Weighted Anderson clusters for a spin-(1, 1, ½, ½) Heisenberg strip with four sites, one square and one pendant spin per cell

Each cell n ∈ ℤ has spins aₙ, bₙ, cₙ and dₙ of lengths 1, 1, ½ and ½ (ħ = 1), and

H = Σₙ [aₙ·bₙ + aₙ·cₙ + dₙ·aₙ₊₁ + aₙ·aₙ₊₁ + cₙ·dₙ].

Bound the ground-state energy per cell, e, by sharing each coupling among its copies in a finite cluster, equally and then optimally.

Gaps and percentage ranges come from the printed, rounded bounds, and the ranges are rounded outwards (lower ends down, upper ends up).

If the translates of K add up to H, then e is at least K's lowest level. All bounds are verified and rounded outwards. On the consecutive sites a₁, b₁, c₁, d₁, a₂ (written a₁…a₂), equal shares give

K = a₁·b₁ + a₁·c₁ + d₁·a₂ + a₁·a₂ + c₁·d₁.

The sectors of K begin at −3.601 for total spin 0 (4 multiplets), −4.677 for 1 (9), −3.101 for 2 (8), −0.436 for 3 (4) and 3.25 for 4 (1). So e ≥ −4.677.

On d₁…a₃, equal shares give

K = a₂·b₂ + a₂·c₂ + (1/2) (d₁·a₂ + d₂·a₃) + a₂·a₃ + c₂·d₂.

The sectors of K begin at −4.049 for total spin ½ (13 multiplets), −4.4872 for 3/2 (17), −3.325 for 5/2 (12), −0.541 for 7/2 (5) and 3.25 for 9/2 (1). So e ≥ −4.488.

The lowest multiplet has ⟨d₁·a₂⟩ = −0.50 and ⟨d₂·a₃⟩ = −0.68. To first order, moving part of a positive coupling to a copy with a higher mean raises the level. Optimizing and rounding gives

K = a₂·b₂ + a₂·c₂ + 0.75 d₁·a₂ + 0.25 d₂·a₃ + a₂·a₃ + c₂·d₂.

The sectors of K begin at −3.768 for total spin ½, −4.468 for 3/2, −3.539 for 5/2, −0.645 for 7/2 and 3.25 for 9/2. So e ≥ −4.468.

Matrix-product states of bond dimension χ give e ≤ −3.827 (χ = 2), −4.034 (χ = 4), −4.071 (χ = 8), −4.081 (χ = 16) and −4.085 (χ = 32 to 48). For 10 of the 18 clusters tried, picked by their results, the table has the lower bound with equal shares, that level's total spin, and the bound with optimized shares. A gap is the distance to −4.085 as a fraction of |e| ≈ 4.085.

cluster | spins | states | equal shares | total spin | gap | optimized | gap | time
a₁…a₂ | 5 | 108 | −4.677 | 1 | 14% | −4.677 | 14% | 0.01 s
d₁…a₃ | 6 | 216 | −4.488 | 3/2 | 9.9% | −4.468 | 9.4% | 0.03 s
c₁…a₃ | 7 | 432 | −4.541 | 1 | 11% | −4.436 | 8.6% | 0.05 s
b₁…a₃ | 8 | 1296 | −4.541 | degenerate | 11% | −4.436 | 8.6% | 0.05 s
c₁…c₃ | 9 | 2592 | −4.426 | ½ | 8.3% | −4.405 | 7.8% | 0.1 s
d₁…d₃ | 9 | 2592 | −4.426 | ½ | 8.3% | −4.405 | 7.8% | 0.1 s
a₁…a₃ | 9 | 3888 | −4.368 | 1 | 6.9% | −4.224 | 3.4% | 0.3 s
b₁…b₃ | 9 | 3888 | −4.545 | 1 | 11% | −4.436 | 8.6% | 0.2 s
a₁…b₃ | 10 | 11664 | −4.354 | 0 | 6.6% | −4.223 | 3.4% | 1 s
c₁…a₄ | 11 | 15552 | −4.321 | 1 | 5.8% | −4.212 | 3.1% | 0.9 s

So −4.212 ≤ e ≤ −4.085. The lower bound comes from the row c₁…a₄, by a separate certificate that is not printed. Optimized, a₁…a₃ already beats the −4.321 of eleven spins with equal shares. The cluster b₁…b₃, which cuts a₁·b₁, a₁·c₁, a₁·a₂ on the left and a₃·c₃, a₃·a₄ on the right, leaves an optimized gap of 0.351, which is 2.5 times the 0.139 of a₁…a₃, which cuts d₀·a₁, a₀·a₁ on the left and a₃·b₃, a₃·c₃, a₃·a₄ on the right. On c₁…c₃ optimizing gains 0.021. With the rest kept equal, reweighting aₙ·bₙ alone recovers 20% of the unrounded gain; aₙ·cₙ alone, 12%; dₙ·aₙ₊₁ alone, 35%; cₙ·dₙ alone, 50% (separate gains need not add up).

On c₁…a₄, the rounded shares below, listed from left to right, prove e ≥ −4.213. This cluster's −4.212 in the table above uses the shares before rounding. At the optimum, some state of the lowest level gives all copies of a term one mean. The means are uncertified.

term | copies' means at equal shares | new shares | common mean at the optimum | trial state
aₙ·bₙ | −1.56, −1.33 | 0.16, 0.84 | −1.413 | −1.407
aₙ·cₙ | −0.67, −0.63 | 0.22, 0.78 | −0.609 | −0.601
dₙ·aₙ₊₁ | −0.44, −0.54, −0.80 | 0.19, 0.77, 0.04 | −0.600 | −0.601
aₙ·aₙ₊₁ | −1.02, −1.27 | 0.55, 0.45 | −1.105 | −1.004
cₙ·dₙ | −0.63, −0.45, −0.40 | 0.13, 0.49, 0.38 | −0.485 | −0.473

The classical energy is −3.25, so fluctuations deepen it by 25.6 to 29.6%. Linear spin-wave theory gives −4.0145, above [−4.212, −4.085].

With coupling J on cₙ·dₙ, the cluster d₁…a₃ has these rounded best shares. The upper bounds use χ ≤ 16.

J | equal-share bound | shares of dₙ·aₙ₊₁ | e ≥ | e ≤
0.25 | −4.172 | 1, 0 | −4.097 | −3.783
0.5 | −4.262 | 0.9, 0.1 | −4.209 | −3.869
1.5 | −4.759 | 0.6, 0.4 | −4.755 | −4.336
2 | −5.060 | 0.5, 0.5 | −5.060 | −4.621